A one-dimensional cluster ABC with contact forces

The real line holds one particle A of mass 2, one particle B of mass 9 and one particle C of mass 1. H = Σpᵢ²/2mᵢ + Σgᵢⱼδ(xᵢ − xⱼ) over three pairs (ħ = 1), where g(AB) = 0, g(AC) = −1 and g(BC) = −2. Is ABC stable, and where is the bottom E of its spectrum?

Decimal bounds, including those on the margin of stability, are rounded outwards (lower ones down, upper ones up). Percentages come from the printed bounds.

A pair of reduced mass μ has the cusp exp(−κ|x|), with κ = −μg: κ(AB) = 0 × 18/11 = 0, κ(AC) = 1 × 2/3 = 2/3 and κ(BC) = 2 × 9/10 = 9/5. So AC is bound at −½ × 2/3 × 1 = −1/3 and BC is bound at −½ × 9/5 × 2 = −9/5.

Hall–Post: the internal kinetic energy is the sum of the pairs' relative ones with weights (mᵢ + mⱼ)/12, and each weight divides that pair's energy. That gives E ≥ −(1/3)/(1/4) − (9/5)/(5/6) = −262/75 ≥ −3.4934.

Barta: E is at least the least Hψ/ψ of any positive ψ. The product ψ of the three cusps cancels every δ, and decays in each gap at the rate a = Σκ of the pairs spanning it. With vᵢ = −∂ᵢ ln ψ/mᵢ, the three orderings up to reflection have
ordering | a | v | Hψ/ψ = −Σ½mv² | probability
ABC | 2/3, 37/15 | −1/3, −1/5, 37/15 | −1/9 − 9/50 − 1369/450 = −10/3 | 27/74
ACB | 2/3, 9/5 | −1/3, −17/15, 1/5 | −1/9 − 289/450 − 9/50 = −14/15 | 1/2
BAC | 9/5, 37/15 | −1/5, −1/3, 37/15 | −9/50 − 1/9 − 1369/450 = −10/3 | 5/37
The least value, in ABC and BAC, proves E ≥ −10/3 ≥ −3.3334. The probabilities go as 1/Πa, and averaging gives E ≤ −32/15 ≤ −2.1333.

The v need not be a gradient. Squaring ∂ᵢ + mᵢvᵢ proves E ≥ −max Σ½mv² whenever the separation speeds of two neighbours, before and after their exchange, add up to at least −2g: 0 for AB, 2 for AC and 4 for BC. The optimum rounds to this, with v reversed and negated in mirror images.
ordering | v | Σ½mv²
ABC | −0.38, −0.15, 2.09 | 2.4297
ACB | −0.93, −1.4, 0.36 | 2.4281
BAC | −0.15, −0.38, 2.09 | 2.4297
In ABC, for instance, AB has 0.23 − 0.23 = 0 with BAC and BC has 2.24 + 1.76 = 4 with ACB. Hence E ≥ −2.4297.

For an upper bound, let the rate in a gap depend freely on the two groups that it separates: a = 1.1 for A–BC, 2.4 for B–AC and 2.2 for C–AB.
ordering | probability, rounded to sum to 1 | v | Σ½mv² | contacts Σga
ABC | 0.4210 | −0.55, −11/90, 2.2 | 2.790 | −4.4
ACB | 0.3860 | −0.55, −1.3, 4/15 | 1.468 | −1.1 − 4.8 = −5.9
BAC | 0.1930 | −4/15, 0.1, 2.2 | 2.750 | −2.2
The unrounded entries give E ≤ −2.2826, and sums of 3, 8 and 24 such functions give −2.3071, −2.3206 and −2.3236 (0.62 s).

Against E ≤ −2.3236, relative gaps are 50% for Hall–Post, 43% for Barta and 4.5% for the unrounded v, whose bound is −2.4293 (9 ms). Uncertified, the optimum's multipliers (and the trial state) give probability 0.452 (0.433) to ABC, 0.290 (0.363) to ACB and 0.258 (0.204) to BAC, while ⟨δ⟩ is 0.69 (0.86) for AB, 1.08 (0.92) for AC and 1.89 (1.86) for BC.

Thresholds are −9/5 for A + BC, −1/3 for B + AC and 0 for C + AB. So ABC is stable, by at least 0.5236 and at most 0.6293, against A + BC.